Testing whether energies add for a quadratic-plus-sextic potential on the line

A particle on the line has H = −d²/dx² + V with V = 4x⁶ − x²/4 (ħ²/2m = 1). E₀ is its lowest energy. The ground state has no node, so work among even states. By symmetry all formulas are written for x > 0. Let e₁ and e₂ be the corresponding energies with V replaced by V₁ = 2x⁶ − x²/4 and by V₂ = 2x⁶. Prove or refute the claim E₀ ≥ e₁ + e₂.

Bounds are rounded outwards (lower ones down, upper ones up). Percentages and bounds on e₁ + e₂ come from the rounded numbers as printed.

Adding the two Hamiltonians counts the kinetic energy twice, so the claim is not automatic. For real W(x), integrating ‖ψ′ + Wψ‖² by parts gives H = A†A + U, with A = d/dx + W and U = V + W′ − W² (W(0) = 0 leaves no boundary term). As A†A ≥ 0, H ≥ inf U, and a number lies under U if the difference can be written with no negative term.

For V₁. With W = bx³ + ax, U = (2 − b²)x⁶ − 2abx⁴ + (−a² + 3b − 1/4)x² + a, and inf U is largest near a = 1.21 and b = 0.844. For W = 4x³/5 + 6x/5,
  W′ = 12x²/5 + 6/5 and W² = 16x⁶/25 + 48x⁴/25 + 36x²/25
  U = 34x⁶/25 − 48x⁴/25 + 71x²/100 + 6/5
  U − 6/5 = 34x⁶/25 − 48x⁴/25 + 71x²/100 = (34/25)x²(x² − 12/17)² + 11x²/340 ≥ 0
so e₁ ≥ 6/5 = 1.2.

For V₂. With W = bx³ + ax, U = (2 − b²)x⁶ − 2abx⁴ + (3b − a²)x² + a, and inf U is largest near a = 1.28 and b = 0.816. For W = 3x³/4 + 5x/4,
  W′ = 9x²/4 + 5/4 and W² = 9x⁶/16 + 15x⁴/8 + 25x²/16
  U = 23x⁶/16 − 15x⁴/8 + 11x²/16 + 5/4
  U − 5/4 = 23x⁶/16 − 15x⁴/8 + 11x²/16 = (23/16)x²(x² − 15/23)² + 7x²/92 ≥ 0
so e₂ ≥ 5/4 = 1.25.

For V. The state ψ = e^(−ax²/2) has ⟨xⁿ⁺²⟩/⟨xⁿ⟩ = (n + 1)/(2a), and kinetic energy a/2. So ⟨H⟩ = a/2 + 15/(2a³) − 1/(8a), which has a minimum near a = 2.57, and a = 3 gives E₀ ≤ 3/2 + 5/18 − 1/24 = 125/72 < 1.74.

So E₀ ≤ 1.74 < 2.45 ≤ e₁ + e₂, and the claim is false. Numerically (uncertified) e₁ ≈ 1.296, e₂ ≈ 1.361 and E₀ ≈ 1.564, so the sum is off by 69% of the zero-point energy (1.59).